The saturation field of the Hubbard model with correlated hopping on the cross-linked ladder

Spin-½ electrons move on an infinite one-dimensional lattice with sites A and B in each cell. Each cell's bonds, with the far end's cell offset in brackets, are of three types:
  α (legs): A–A(1), B–B(1), with t = 1, κ = 0.2
  β (rungs): A–B, with t = 0.5, κ = 0.1
  γ (diagonals): A–B(1), B–A(1), with t = 0.25, κ = 0.05
Each site has five bonds.

  H = Σ_bonds [−t T_ij + κ(X_ij + X_ji)] + Σ_sites U d_i,

with T_ij = Σ_σ (c†_iσ c_jσ + h.c.), n_i = n_i↑ + n_i↓, d_i = n_i↑ n_i↓ and X_ij = Σ_σ (c†_iσ c_jσ + h.c.) n_i,−σ. Here U = 5. There is n = 1 electron per site. A field adds −ω times the total Sᶻ. What is the least ω = ω_c at which the state with all spins up is a ground state?

Bounds are rounded outwards (lower ones down, upper ones up), and Lanczos's values of Δ up. Percentages come from the printed bounds.

A lower bound on ω_c. The polarized state cannot hop, and is an eigenstate of H with energy 0 per site. If one flipped spin changes H by Δ, a dilute gas of them wins for ω < −Δ. Apply S⁻_A − S⁻_B, summed over the cells R with phase exp(ikR) at k = π. Lanczos's recursion from this state has the diagonal elements 0, 229/45, ≈5.3452, ≈5.0550, ≈5.0913 and squared couplings 5.76, 18517/4050, ≈4.9816, ≈3.5619. Numbers marked ≈ are rounded from exact fractions, which the later steps use. Two vectors give Δ = 229/90 − √(52441/8100 + 5.76) ≤ −0.9532, and further ones −1.0598, −1.0765 and −1.0785.
A larger basis has every configuration, up to translation, that H reaches in a few steps from a flip within one site. With 100 of them, the lowest Δ is about −0.174 at k = 0, −0.240 at π/6, −0.415 at π/3, −0.646 at π/2, −0.867 at 2π/3, −1.023 at 5π/6 and −1.079 at π. At k = π the proved bounds are:
steps | configurations | ω_c is at least
1 | 12 | 1.0110
2 | 20 | 1.0729
3 | 28 | 1.0783
4 | 36 | 1.0788
Going on to 100 configurations adds nothing at this precision.
The flip can also fall apart. A hole at k = π changes H by at most −2.0000, and a distant down electron at k = 0 by at most 3.2000, which together prove nothing.

An upper bound. Spread the terms of one cell of H − ωSᶻ − μ Σ n_i over equivalent places in a cluster operator h, or in several (I, II, …). The whole is then a positive sum of symmetric copies of these, so if all spins up is lowest in each, it is an exact ground state. The table has the least ω for which this was proved, with each type of term's total shared equally and with the shares optimized. In equal sharing, each of several clusters counts once for every symmetric copy that it has per cell. All sites are equivalent. Sites are named by position, so B1 is site B of cell 1.
row | sites | bonds | equal weights | optimized | excess over 1.0788 | seconds
(a) | A0 A1; A0 B0; A0 B1 | 1α; 1β; 1γ | 5.882 | 2.913 | 170% | 0.1
(b) | A0 B0 A1 | 1α 1β 1γ | 3.025 | 1.818 | 69% | 0.1
(c) | A0 B0 A1 B1 | 2α 2β 2γ | 1.703 | 1.703 | 58% | 0.1
(d) | A0 B0 A1 B1 A2 | 3α 2β 3γ | 1.869 | 1.343 | 24% | 0.4
(e) | A0 B0 A1 B1 A2 B2 | 4α 3β 4γ | 1.595 | 1.280 | 19% | 0.5
(f) | A0 B0 A1 B1 A2 B2 A3 | 5α 3β 5γ | 1.621 | 1.182 | 9.6% | 4

Row (a), with sites numbered from 1 as listed, has bonds α 12 in I, β 12 in II and γ 12 in III. At ω = 2.92 and μ = 3.712, take
  h on I = −2 T_12 + 0.8(X_12 + X_21)/2 + 6.667(d_1 + d_2)/2 − 4.585(n_1 + n_2)/2 − 3.889(Sᶻ_1 + Sᶻ_2)/2.
  h on II = −0.5 T_12 + 0.2(X_12 + X_21)/2 + 1.666(d_1 + d_2)/2 − 1.315(n_1 + n_2)/2 − 0.974(Sᶻ_1 + Sᶻ_2)/2.
  h on III = −0.5 T_12 + 0.2(X_12 + X_21)/2 + 1.667(d_1 + d_2)/2 − 1.524(n_1 + n_2)/2 − 0.977(Sᶻ_1 + Sᶻ_2)/2.
All spins up has −6.5295, −1.802 and −2.0125. With Sᶻ lower by ½, 1, 3/2, … the lowest levels exceed that by about 0.81, 0.003, 2.76, 3.89 on I; 0.12, 0.002, 0.61, 0.97 on II; 0.02, 0.003, 0.50, 0.98 on III. So ω_c ≤ 2.92. The table's 2.913 has a separate certificate, not shown, with less rounded coefficients.

Row (b) has bonds α 13, β 12, γ 23. At ω = 1.82 and μ = 3.262, take
  h = −2 T_13 − 0.5 T_12 − 0.5 T_23 + 0.4 X_13 + 0.4 X_31 + 0.139 X_12 + 0.061 X_21 + 0.061 X_23 + 0.139 X_32 + 4.996 d_1 + 0.008 d_2 + 4.996 d_3 − 3.259 n_1 − 0.006 n_2 − 3.259 n_3 − 1.69 Sᶻ_1 − 0.26 Sᶻ_2 − 1.69 Sᶻ_3.
All spins up has −8.344. The levels exceed that by about 0.002, 0.002, 0.002, 0.31, 2.99, 3.64. So ω_c ≤ 1.82. The table's 1.818 has a separate certificate.

Row (c) has bonds α 13 24, β 12 34, γ 14 23. At ω = 1.71 and μ = 1.793, take
  h = −2(T_13 + T_24)/2 − 0.5(T_12 + T_34)/2 − 0.5(T_14 + T_23)/2 + 0.8(X_13 + X_24 + X_31 + X_42)/4 + 0.2(X_12 + X_21 + X_34 + X_43)/4 + 0.2(X_14 + X_23 + X_32 + X_41)/4 + 10(d_1 + d_2 + d_3 + d_4)/4 − 3.586(n_1 + n_2 + n_3 + n_4)/4 − 3.42(Sᶻ_1 + Sᶻ_2 + Sᶻ_3 + Sᶻ_4)/4.
All spins up has −5.296. The levels exceed that by about 0.32, 0.004, 0.007, 0.14, 0.86, 1.71, 2.89, 3.42. So ω_c ≤ 1.71. The table's 1.703 has a separate certificate.

Row (e) has bonds α 13 24 35 46, β 12 34 56, γ 14 23 36 45. At ω = 1.28 and μ = 2.09, take
  h = −2(T_13 + T_24 + T_35 + T_46)/4 − 0.235(T_12 + T_56)/2 − 0.265 T_34 − 0.5(T_14 + T_23 + T_36 + T_45)/4 + 0.771(X_13 + X_24 + X_53 + X_64)/4 + 0.029(X_31 + X_35 + X_42 + X_46)/4 + 0.261(X_12 + X_21 + X_56 + X_65)/4 − 0.061(X_34 + X_43)/2 + 0.154(X_14 + X_23 + X_54 + X_63)/4 + 0.046(X_32 + X_36 + X_41 + X_45)/4 + 2.452(d_1 + d_2 + d_5 + d_6)/4 + 7.548(d_3 + d_4)/2 − 1.349(n_1 + n_2 + n_5 + n_6)/4 − 2.831(n_3 + n_4)/2 − 1.263(Sᶻ_1 + Sᶻ_2 + Sᶻ_5 + Sᶻ_6)/4 − 1.297(Sᶻ_3 + Sᶻ_4)/2.
All spins up has −5.46. The levels exceed that by about 0.16, 0.00009, 0.01, 0.06, 0.23, 0.30, 0.47, 0.58, 1.14, 1.50, 2.35, 2.56. So ω_c ≤ 1.28.

Row (f) is best, and equal weights reach only 1.595. Result: 1.0788 ≤ ω_c ≤ 1.182. So no larger complex can lie more than 0.1032 per flip below the best of the trial states. The upper bound comes from row (f), by a separate certificate that is not shown.